The least kinetic energy at given moments

A state of a particle on the line has ⟨x⟩ = 0, ⟨x²⟩ = 127/332, ⟨x³⟩ = 0, ⟨x⁴⟩ = 537/1328, ⟨x⁵⟩ = 0 and ⟨x⁶⟩ = 3585/5312. Bound the least possible value T of ‖∇ψ‖² for such a state, with ‖ψ‖ = 1.

Bounds are rounded outwards (lower ones down, upper ones up). Gaps and percentages come from the rounded numbers as printed.

Every real W(x) gives T ≥ ⟨W′ − W²⟩. For W = ΣaᵢWᵢ that is a·b − a·Ma, with bᵢ = ⟨Wᵢ′⟩ and Mᵢⱼ = ⟨WᵢWⱼ⟩, and it is largest at Ma = b/2.

Take W₁ = 1:
  b₁ = 0
  M₁₁ = 1
That gains nothing.

Add W₂ = x:
  b₂ = 1
  M₁₂ = ⟨x⟩ = 0
  M₂₂ = ⟨x²⟩ = 127/332
The best field is W = 166x/127, so T ≥ ((166/127)·1)/2 = 83/127 > 0.65354.

Add W₃ = x²:
  b₃ = ⟨2x⟩ = 0
  M₁₃ = ⟨x²⟩ = 127/332
  M₂₃ = ⟨x³⟩ = 0
  M₃₃ = ⟨x⁴⟩ = 537/1328
That gains nothing, as the odd moments vanish.

Add W₄ = x³:
  b₄ = ⟨3x²⟩ = 381/332
  M₁₄ = ⟨x³⟩ = 0
  M₂₄ = ⟨x⁴⟩ = 537/1328
  M₃₄ = ⟨x⁵⟩ = 0
  M₄₄ = ⟨x⁶⟩ = 3585/5312
The best field is W = 5088x³/27821 + 30986x/27821, so T ≥ ((30986/27821)·1 + (5088/27821)·(381/332))/2 > 0.66181.

The given moments are those of ψ = (1 + x²/2)φ with φ = e^(−x²), as follows from x being Gaussian with mean 0 and variance 1/4 under φ². In those averages
  norm = ⟨x⁴/4 + x² + 1⟩ = 3/64 + 1/4 + 1 = 83/64
  kinetic = ⟨x⁶ + 2x⁴ + x²⟩ = 15/64 + 3/8 + 1/4 = 55/64
so T ≤ (55/64)/(83/64) = 55/83 < 0.66266.

So 0.66181 ≤ T ≤ 0.66266, a gap of 0.13% of the upper bound. The successive lower bounds 0.65354 and 0.66181 reach 98.6% and 99.87% of it.